Sturmian bounds for H₆⁵⁺ as a piece of the body-centred cubic lattice

Nuclei 1–6, each of charge 1, are fixed at (0,2,1), (1,1,0), (2,0,1), (2,2,1), (2,2,3) and (3,3,2), in units of 2.5/√3. An electron in ℝ³, at distances r₁, …, r₆ from them, has H = −½Δ − 1/r₁ − … − 1/r₆ in atomic units. We enclose its ground energy E.

Bounds are rounded outwards (lower ones down, upper ones up), and the ratios Mv/v up for E's lower bound and down for its upper one. Gaps and percentages of −E come from the printed bounds.

The point group Cs makes the sites within {1,3} equivalent. The table gives the distances Rᵢⱼ, the potential of the other charges Zⱼ, and ⟨H⟩ (rounded up) in each nucleus's own 1s orbital. Distances, overlaps and matrices are shown rounded, but used unrounded.
site | to 1 | to 2 | to 3 | to 4 | to 5 | to 6 | Σ Zⱼ/Rᵢⱼ | 1s energy
1 | 0 | 2.5 | 4.08 | 2.89 | 4.08 | 4.79 | 1.45 | −1.93
2 | 2.5 | 0 | 2.5 | 2.5 | 4.79 | 5 | 1.61 | −2.08
4 | 2.89 | 2.5 | 2.89 | 0 | 2.89 | 2.5 | 1.84 | −2.30
5 | 4.08 | 4.79 | 4.08 | 2.89 | 0 | 2.5 | 1.45 | −1.93
6 | 4.79 | 5 | 4.79 | 2.5 | 2.5 | 0 | 1.42 | −1.89
Site 4 gives E ≤ −2.30, and merging all 6 units of charge gives E ≥ −18.

In the inner product of −½Δ + k²/2, k/rᵢ = Σₙ Pᵢₙ/n, where Pᵢₙ projects on the n² Sturmians of shell n about site i (hydrogen orbitals, all with exponent k). So H ≥ −k²/2 exactly when K = Σ ZᵢPᵢₙ/n is at most k (Birman–Schwinger). Past shell N, replacing 1/n by 1/(N+1) raises K and gives a lower bound on E, while replacing it by 0 gives an upper bound. As Σₙ Pᵢₙ = 1, either leaves a finite matrix.

For N = 1, K ≤ 3 + ½Σ ZᵢPᵢ₁, and that sum's nonzero eigenvalues are those of Mᵢⱼ = S(Rᵢⱼ)Zⱼ, with the overlap S(R) = (1+kR)e^(−kR). For a positive v, the top one lies between the least and greatest (Mv)ᵢ/vᵢ (Collatz–Wielandt). At k = 3.55, S(2.5) = 0.0014 and the rest are under 0.0005. With v = 1 the greatest ratio is 1.005. So K ≤ 3 + 1.005/2 ≤ 3.55, and E ≥ −6.30125.
For the upper bound, K ≥ Σ ZᵢPᵢ₁. At k = 1.35, S(2.5) = 0.150, S(2.89) = 0.099, S(4.08) = 0.026, S(4.79) = 0.012 and S(5) = 0.0091. Here are M, with its columns summed over equivalent sites, and a v:
M | 1,3 | 2 | 4 | 5 | 6 | v | Mv/v
1 | 1.026 | 0.150 | 0.099 | 0.026 | 0.012 | 2 | 1.437
2 | 0.299 | 1 | 0.150 | 0.012 | 0.009 | 3 | 1.363
4 | 0.199 | 0.150 | 1 | 0.099 | 0.150 | 3 | 1.448
5 | 0.053 | 0.012 | 0.099 | 1 | 0.150 | 2 | 1.368
6 | 0.023 | 0.009 | 0.150 | 0.150 | 1 | 2 | 1.411
So K reaches 1.363 ≥ 1.35, and E ≤ −0.91125.

More shells, with k tuned, give these bounds in interval arithmetic. Only functions invariant under Cs are needed, as the ground state is positive.
N | functions | tail 6/(N+1) | lower | upper | gap/(−E) | time
1 | 5 | 3 | −6.14 | −0.95 | 215% | 40 ms
2 | 21 | 2 | −3.61 | −1.37 | 93% | 40 ms
3 | 54 | 3/2 | −2.76 | −1.81 | 39% | 30 ms
4 | 110 | 6/5 | −2.52 | −2.14 | 16% | 50 ms
6 | 315 | 6/7 | −2.441 | −2.383 | 2.4% | 0.1 s
8 | 684 | 2/3 | −2.428 | −2.405 | 0.95% | 0.5 s
11 | 1650 | 1/2 | −2.4228 | −2.4138 | 0.37% | 5.9 s
From N = 6 to 11 the gap falls like N^−3.1. The upper bound passes site 4's −2.30 by N = 6. An uncertified Ritz calculation in 294 Gaussians gives −2.4194.

A cut only misprices the weight beyond it. Here, uncertified, are the N = 11 trial state's weights ⟨Pᵢₙ⟩ in percent, the Gaussians' ⟨1/rᵢ⟩ = −∂E/∂Zᵢ, and the same derivative of the N = 2 lower bound.
site | n=1 | 2 | 3 | 4 | 5 | 6 | n>6 | ⟨1/rᵢ⟩ | at N=2
1 | 4.1 | 10.6 | 24.4 | 32.4 | 19.3 | 4.4 | 4.8 | 0.408 | 1.05
2 | 11.6 | 19.6 | 27.4 | 23.3 | 10.7 | 3.7 | 3.7 | 0.530 | 1.37
4 | 40.9 | 31.7 | 17.3 | 7.1 | 1.4 | 0.5 | 1.1 | 0.865 | 1.41
5 | 2.6 | 7.1 | 18.0 | 29.3 | 25.2 | 10.5 | 7.3 | 0.359 | 0.965
6 | 2.7 | 7.6 | 18.6 | 27.8 | 22.8 | 11.5 | 9.0 | 0.360 | 1.05
So ⟨−½Δ⟩ ≈ −2.419 + 2×0.408 + 0.530 + 0.865 + 0.359 + 0.360 ≈ 0.51. Cutting only some sites from 8 shells to 2 drops the lower bound from −2.428 to −2.721 for {1,3} (12% of −E), −2.590 for {6} (6.7%), −2.586 for {5} (6.5%), −2.523 for {2} (3.9%) and −2.453 for {4} (1.0%).

Multiplying every length by t, at N = 8, with the nuclear repulsion U ≥ 4.600/t:
t | E | gap/(−E) | E + U at least
0.25 | [−6.7135, −6.7067] | 0.10% | 11.6
0.5 | [−4.139, −4.128] | 0.27% | 5.06
0.75 | [−3.039, −3.023] | 0.53% | 3.09
1 | [−2.428, −2.405] | 0.96% | 2.17
1.25 | [−2.044, −2.010] | 1.7% | 1.63
1.5 | [−1.784, −1.735] | 2.8% | 1.28
2 | [−1.477, −1.383] | 6.8% | 0.823
E rises with t (Lieb–Simon), so each row's lower bound holds out to the next, starting from −18 at t = 0. That keeps E + U above hydrogen's −0.5 for all t ≤ 2.